Quantum Max Cut on a wheel of 8 with spokes to alternate sites

On 9 qubits, hᵢⱼ = (1 − SWAPᵢⱼ)/2 projects on a singlet. Bound the top eigenvalue λ of Σ hᵢⱼ over the 12 edges 1–2, 1–8, 1–9, 2–3, 3–4, 3–9, 4–5, 5–6, 5–9, 6–7, 7–8, 7–9.

Bounds are rounded outwards (lower ones down, upper ones up). Percentages come from the printed bounds, and the share of λ that the matching achieves is rounded down.

Any state's score bounds λ from below. A maximum cut, {1,3,5,7} | {2,4,6,8,9}, takes every edge, and scores 12/2 as a product state. Singlets on the matching 1–9, 2–3, 4–5, 6–7 leave 1/4 on the other edges, and score 4 + 8/4 = 6.

From above, a star of d edges has Σh ≤ (d+1)/2, so the positive parts of 2⟨h⟩ − 1 form a fractional matching. Its dual, yᵢ + yⱼ ≥ 1 with y = 1 on {1,3,5,7} (0 elsewhere), gives λ ≤ (12 + 4)/2 = 8.

Squares of Hermitian operators are nonnegative, and expand by h² = h and {hᵢⱼ, hᵢₖ} = (hᵢⱼ + hᵢₖ − hⱼₖ)/2. Images are under the 8 symmetries generated by (2 8)(3 7)(4 6) and (1 3)(4 8)(5 7).
  (2 − (h₁₂ + h₁₈ + h₁₉))² = 4 − 2(h₁₂ + h₁₈ + h₁₉) − 0.5(h₂₈ + h₂₉ + h₈₉), weight 1, 4 images
The weighted sum is ≥ 0, with constant 4×4 = 16. Dropping non-edges, each coefficient of −h should reach 2:
  8 edges like 1–2: 2
  1–9, 3–9, 5–9, 7–9: 2
So λ ≤ 16/2 = 8.

Diagonalization certifies 7.74932 ≤ λ ≤ 7.74933. Measured from the lower end, the stars are 3.2% off and these squares 3.2%. At level k of a hierarchy, a semidefinite program finds the best sum of squares of degree-k polynomials in Paulis or swaps:
  Pauli level 1 (8 moments): λ ≤ 12.0001, 55% off
  swap level 1 (67 moments): λ ≤ 7.8282, 1.0% off
  Pauli level 2 (67 moments): λ ≤ 7.7759, 0.34% off
  swap level 1 plus products of two edges (171 moments, 0.1 s): λ ≤ 7.74933, <0.001% off

Uncertified ⟨h⟩ at swap level 1 (in brackets, the top eigenstate), for one edge of each symmetry class: 0.68 (0.67) on 1–2, 0.60 (0.59) on 1–9.

Total spin 9/2 scores 0. For each lower total spin S, the top eigenvalue, and its bound from swap level 1 with ⟨hS²⟩ = S(S+1)⟨h⟩ imposed:
  S = 7/2, irrep [8,1], dimension 9 − 1 = 8: 3; bound 3.001
  S = 5/2, irrep [7,2], dimension 36 − 9 = 27: x/2 ≈ 5.108, where x⁴ − 24x³ + 199x² − 668x + 752 = 0; bound 5.258
  S = 3/2, irrep [6,3], dimension 84 − 36 = 48: 6.759; bound 6.923
  S = 1/2, irrep [5,4], dimension 126 − 84 = 42: 7.749; bound 7.826
Only S = 1/2 has a bound reaching λ.

By the printed squares alone, the matching achieves 6/8 ≥ 75.0% of λ.